The order of 2 forms of F₂N⁺, by two-sided energy bounds

A. NF₂⁺ lies in the yz plane, with z pointing from N along the bisector of its two equal bonds. It has N–F = 1.24 Å and ∠FNF = 108°. Its state is the lowest ¹A₁ in C₂v, from 2b₂² 4a₁² 3b₂² 5a₁² 1b₁² 4b₂² 1a₂² 6a₁².
B. NF₂⁺ lies in the yz plane, with z pointing from N along the bisector of its two equal bonds. It has N–F = 1.26 Å and ∠FNF = 125°. Its state is the lowest ³B₁ in C₂v, from 2b₂² 4a₁² 3b₂² 1b₁² 5a₁² 1a₂² 4b₂² 6a₁¹ 2b₁¹.

At each geometry Ĥ is the Coulomb Hamiltonian of 16 electrons (8 more are frozen) in 11 orbitals: the highest occupied orbitals of restricted Hartree–Fock in cc-pVTZ, and the virtual combinations that complete the STO-3G space by largest overlap. Its rounded integrals define a finite-basis problem, not the continuum one. Bound the energy differences, in mEh, from k Lanczos steps on each Hartree–Fock (HF) determinant. Bounds are rounded outwards. Widths are taken from the printed bounds; other table entries, intermediate steps and diagnostics use unrounded values.

As exceptions, Ritz differences, bounds on differences and percentages based on them come from bounds that are already rounded. The percentage after “at least” is rounded down.

Count each spectrum from its own HF energy (−252.831 Eh for A), so that the first Lanczos element is a₁ = 0. Later diagonal elements are a_k, and off-diagonal ones b_k. β is the second level rounded down, proved by an untimed Cholesky factorization of the whole matrix with its lowest state lifted. Percentages are the largest uncertified weights of excitations.
form | HF energy | states | second level | β | largest part of b₁² | b₁ | a₂ | b₂
A | 0 | 2351 | 73% 6a₁² → 2b₁² | 303 | 12% 3b₂ 1b₁ → 2b₁ 5b₂ | 482.64 | 2205.35 | 1090.87
B | 44.11261 | 3288 | 75% 5a₁ → 6a₁ | 202 | 10% 4a₁ 3b₂ → 7a₁ 5b₂ | 409.54 | 2172.31 | 968.99

The lowest Ritz value U is an upper bound, and Temple's U − σ²/(β − U) a lower one. Lehmann's, the best from the same moments, is the lowest level after adding the diagonal element that makes β an eigenvalue. Take k = 2. For A, U = 2205.35/2 − √(2205.35²/4 + 482.64²) ≈ −101.00, with the residual σ = 1090.87×101.00/√(482.64² + 101.00²) = 223.44, so Temple gives −101.00 − 223.44²/404.00 ≈ −224.6. Lehmann's extra element is 303 + 1090.87²/(2205.35 − 303 + 482.64²/303) = 748.5, which gives −201.8. For B, U = 2172.31/2 − √(2172.31²/4 + 409.54²) ≈ −74.64, with the residual σ = 968.99×74.64/√(409.54² + 74.64²) = 173.74, so Temple gives −74.64 − 173.74²/276.64 ≈ −183.8. Lehmann's extra element is 202 + 968.99²/(2172.31 − 202 + 409.54²/202) = 537.3, which gives −166.9.

To enclose the difference between B and A (uncertified, 78.75), start from that of the HF energies, add a bound on the first one's correlation energy, and subtract the opposite bound on the second's. The correlation energies shown use Lehmann's bound:
k | ms | correlation, A | correlation, B | Ritz difference (no bound) | Temple | Lehmann | width/difference
1 | 14 | [−768.8, 0] | [−830.4, 0] | 44.1 | [−786.3, 813.0] | [−786.3, 813.0] | 20
2 | 27 | [−201.8, −100.9] | [−166.9, −74.6] | 70.4 | [−38.8, 194.2] | [−21.9, 171.4] | 2.5
3 | 40 | [−144.9, −115.9] | [−109.9, −84.5] | 75.51 | [38.4, 119.7] | [50.1, 104.6] | 0.69
4 | 54 | [−133.0, −120.8] | [−98.4, −87.8] | 77.11 | [56.9, 101.8] | [66.5, 89.4] | 0.29
6 | 84 | [−127.7, −124.8] | [−93.5, −90.6] | 78.31 | [69.8, 86.3] | [75.4, 81.3] | 0.075
8 | 120 | [−127.02, −126.37] | [−92.47, −91.71] | 78.77 | [76.23, 81.48] | [78.01, 79.43] | 0.018
10 | 140 | [−126.88, −126.75] | [−92.26, −92.04] | 78.82 | [77.87, 79.25] | [78.60, 78.96] | 0.0046
12 | 180 | [−126.835, −126.813] | [−92.204, −92.148] | 78.78 | [78.569, 78.833] | [78.721, 78.800] | 0.0010

Against the uncertified −126.82 and −92.18, the printed upper bounds at k = 4 are off by 6.02 and 4.38, which cancel to 1.64 in their difference. In the enclosure they add, along with Lehmann's 6.18 and 6.22, to 22.8 before its own rounding. The first row to prove that B lies above A is k = 3. Correlation within this space raises the difference by at least 78%.

form | largest weights (uncertified) | correlation, k = 12 | above A | kJ/mol | CCSD(T), kJ/mol
A | 91% RHF and 1.1% 1b₁ → 2b₁ | [−126.835, −126.813] | 0 | 0 | 0
B | 93% ROHF | [−92.204, −92.148] | [78.721, 78.800] | [206.68, 206.89] | 218.8

No other symmetry of the same spin in this space falls below these bounds. The last column, uncertified, correlates the valence electrons in all of cc-pVTZ. It puts B 5.8% above the middle of its interval, an effect of the small space that the bounds do not cover.